A Jastrow factor for the transverse-field Ising model on a graph of seven sites and seven bonds

Each site has a spin ½ with Pauli matrices X, Y, Z, and a string is a product of these. Enclose the lowest eigenvalue E₀ of
  (a) H = 2Z₁Z₂ + 2Z₂Z₃ + 2Z₂Z₄ + 2Z₃Z₅ + 2Z₄Z₆ + 2Z₅Z₇ + 2Z₆Z₇ − 4X₁ − X₂ − 4X₃ − 4X₄ − 2X₅ − 2X₆ − 4X₇
  (b) H = −Z₁Z₂ − 2Z₂Z₃ − Z₂Z₄ − 2Z₃Z₅ − 2Z₄Z₆ − 3Z₅Z₇ − Z₆Z₇ − X₁ − 2X₂ − X₃ − X₄ − X₅ − X₆ − X₇

Bounds are rounded outwards (lower ones down, upper ones up). Percentages come from the rounded numbers as printed.

(a) Call a bond broken if its ZZ term is positive, and let ψ be the product of a factor x for each broken bond. No off-diagonal element of H is positive, so the least value of Hψ/ψ is a lower bound (Barta). Flipping a spin multiplies ψ by x for each of its bonds that breaks, and by 1/x for each that heals. Divide the size of each ZZ coupling into shares for its first and second site. Then Hψ/ψ is a sum over sites of a field term, the coefficient of X times those factors, and a bond term, the shares of the broken bonds minus those of the others. Each site can be minimized separately. Take
bond | x | shares of its two sites
1–2 | 2/3 | 7/4, 1/4
2–3 | 3/4 | 1/4, 7/4
2–4 | 3/4 | 1/2, 3/2
3–5 | 2/3 | 5/4, 3/4
4–6 | 2/3 | 5/4, 3/4
5–7 | 3/4 | 3/4, 5/4
6–7 | 3/4 | 3/4, 5/4
Each line names a site's bonds, and gives its field term plus its bond term for every pattern, in binary order with 1 for broken (00, 01, 10, 11 for two bonds):
  site 1 (1–2), x = (2/3), shares (7/4): −8/3 − 7/4, −6 + 7/4; least −53/12
  site 2 (1–2, 2–3, 2–4), x = (2/3, 3/4, 3/4), shares (1/4, 1/4, 1/2): −3/8 − 1, −2/3, −2/3 − 1/2, −32/27 + 1/2, −27/32 − 1/2, −3/2 + 1/2, −3/2, −8/3 + 1; least −5/3
  site 3 (2–3, 3–5), x = (3/4, 2/3), shares (7/4, 5/4): −2 − 3, −9/2 − 1/2, −32/9 + 1/2, −8 + 3; least −5
  site 4 (2–4, 4–6), x = (3/4, 2/3), shares (3/2, 5/4): −2 − 11/4, −9/2 − 1/4, −32/9 + 1/4, −8 + 11/4; least −21/4
  sites 5 (3–5, 5–7) and 6 (4–6, 6–7), x = (2/3, 3/4), shares (3/4, 3/4): −1 − 3/2, −16/9, −9/4, −4 + 3/2; least −5/2
  site 7 (5–7, 6–7), x = (3/4, 3/4), shares (5/4, 5/4): −9/4 − 5/2, −4, −4, −64/9 + 5/2; least −19/4
So E₀ ≥ −53/12 − 5/3 − 5 − 21/4 − 5/2 − 5/2 − 19/4 = −313/12 ≥ −26.0834.

For an upper bound, take these blocks side by side (unnormalized, with Z = 1 on ↑):
  |↑↑⟩ + 5|↑↓⟩ + |↓↑⟩ + 3|↓↓⟩ on sites 1 and 2, with ⟨X₁⟩ = 8/9, ⟨X₂⟩ = 4/9, ⟨Z₂⟩ = −8/9, ⟨Z₁Z₂⟩ = −4/9
  2|↑↑⟩ + 6|↑↓⟩ + 2|↓↑⟩ + 3|↓↓⟩ on sites 3 and 5, with ⟨X₃⟩ = 44/53, ⟨Z₃⟩ = 27/53, ⟨X₅⟩ = 36/53, ⟨Z₅⟩ = −37/53, ⟨Z₃Z₅⟩ = −27/53
  |↑↑↑⟩ + |↑↑↓⟩ + 4|↑↓↑⟩ + 2|↑↓↓⟩ + |↓↑↑⟩ + |↓↑↓⟩ + 2|↓↓↑⟩ + |↓↓↓⟩ on sites 4, 6 and 7, with ⟨X₄⟩ = ⟨X₇⟩ = 24/29, ⟨Z₄⟩ = ⟨Z₇⟩ = 15/29, ⟨X₆⟩ = 18/29, ⟨Z₄Z₆⟩ = ⟨Z₆Z₇⟩ = −15/29
A term's mean is the product of its parts' means in the blocks. This gives ⟨H⟩ = 2·(−4/9) + 2·(−8/9)·(27/53) + 2·(−8/9)·(15/29) + 2·(−27/53) + 2·(−15/29) + 2·(−37/53)·(15/29) + 2·(−15/29) − 4·(8/9) − 4/9 − 4·(44/53) − 4·(24/29) − 2·(36/53) − 2·(18/29) − 4·(24/29) ≤ −23.0654.

Hence −26.0834 ≤ E₀ ≤ −23.0654, a gap of 13% of the trial energy's depth below the spectrum's mean (at 0). Numerically (uncertified) E₀ ≈ −23.7611, so the lower bound has 77% of the slack.

(b) Take
bond | x | shares of its two sites
1–2 | 3/5 | 1/2, 1/2
2–3 | 2/3 | 7/4, 1/4
2–4 | 3/4 | 3/4, 1/4
3–5 | 1/2 | 5/4, 3/4
4–6 | 1/2 | 5/4, 3/4
5–7 | 1/2 | 7/4, 5/4
6–7 | 2/3 | 3/4, 1/4
The site terms are
  site 1 (1–2), x = (3/5), shares (1/2): −3/5 − 1/2, −5/3 + 1/2; least −7/6
  site 2 (1–2, 2–3, 2–4), x = (3/5, 2/3, 3/4), shares (1/2, 7/4, 3/4): −3/5 − 3, −16/15 − 3/2, −27/20 + 1/2, −12/5 + 2, −5/3 − 2, −80/27 − 1/2, −15/4 + 3/2, −20/3 + 3; least −11/3
  site 3 (2–3, 3–5), x = (2/3, 1/2), shares (1/4, 5/4): −1/3 − 3/2, −4/3 + 1, −3/4 − 1, −3 + 3/2; least −11/6
  site 4 (2–4, 4–6), x = (3/4, 1/2), shares (1/4, 5/4): −3/8 − 3/2, −3/2 + 1, −2/3 − 1, −8/3 + 3/2; least −15/8
  site 5 (3–5, 5–7), x = (1/2, 1/2), shares (3/4, 7/4): −1/4 − 5/2, −1 + 1, −1 − 1, −4 + 5/2; least −11/4
  site 6 (4–6, 6–7), x = (1/2, 2/3), shares (3/4, 3/4): −1/3 − 3/2, −3/4, −4/3, −3 + 3/2; least −11/6
  site 7 (5–7, 6–7), x = (1/2, 2/3), shares (5/4, 1/4): −1/3 − 3/2, −3/4 − 1, −4/3 + 1, −3 + 3/2; least −11/6
So E₀ ≥ −7/6 − 11/3 − 11/6 − 15/8 − 11/4 − 11/6 − 11/6 = −359/24 ≥ −14.9584.

For an upper bound, take these blocks side by side:
  4|↑↑⟩ + |↑↓⟩ + 2|↓↑⟩ + |↓↓⟩ on sites 1 and 2, with ⟨X₁⟩ = ⟨Z₂⟩ = 9/11, ⟨X₂⟩ = ⟨Z₁Z₂⟩ = 6/11
  7|↑↑↑⟩ + |↑↑↓⟩ + |↑↓↑⟩ + |↓↑↑⟩ on sites 3, 5 and 7, with ⟨X₃⟩ = ⟨X₅⟩ = ⟨X₇⟩ = 7/26, ⟨Z₃⟩ = ⟨Z₇⟩ = 25/26, ⟨Z₃Z₅⟩ = ⟨Z₅Z₇⟩ = 12/13
  6|↑↑⟩ + |↑↓⟩ + |↓↑⟩ + |↓↓⟩ on sites 4 and 6, with ⟨X₄⟩ = ⟨X₆⟩ = 14/39, ⟨Z₄⟩ = ⟨Z₆⟩ = ⟨Z₄Z₆⟩ = 35/39
This gives ⟨H⟩ = −6/11 − 2·(9/11)·(25/26) − (9/11)·(35/39) − 2·(12/13) − 2·(35/39) − 3·(12/13) − (35/39)·(25/26) − 9/11 − 2·(6/11) − 7/26 − 14/39 − 7/26 − 14/39 − 7/26 ≤ −13.5610.

Hence −14.9584 ≤ E₀ ≤ −13.5610, a gap of 10% of the trial energy's depth below the spectrum's mean (at 0). Numerically E₀ ≈ −13.6868, so the lower bound has 91% of the slack.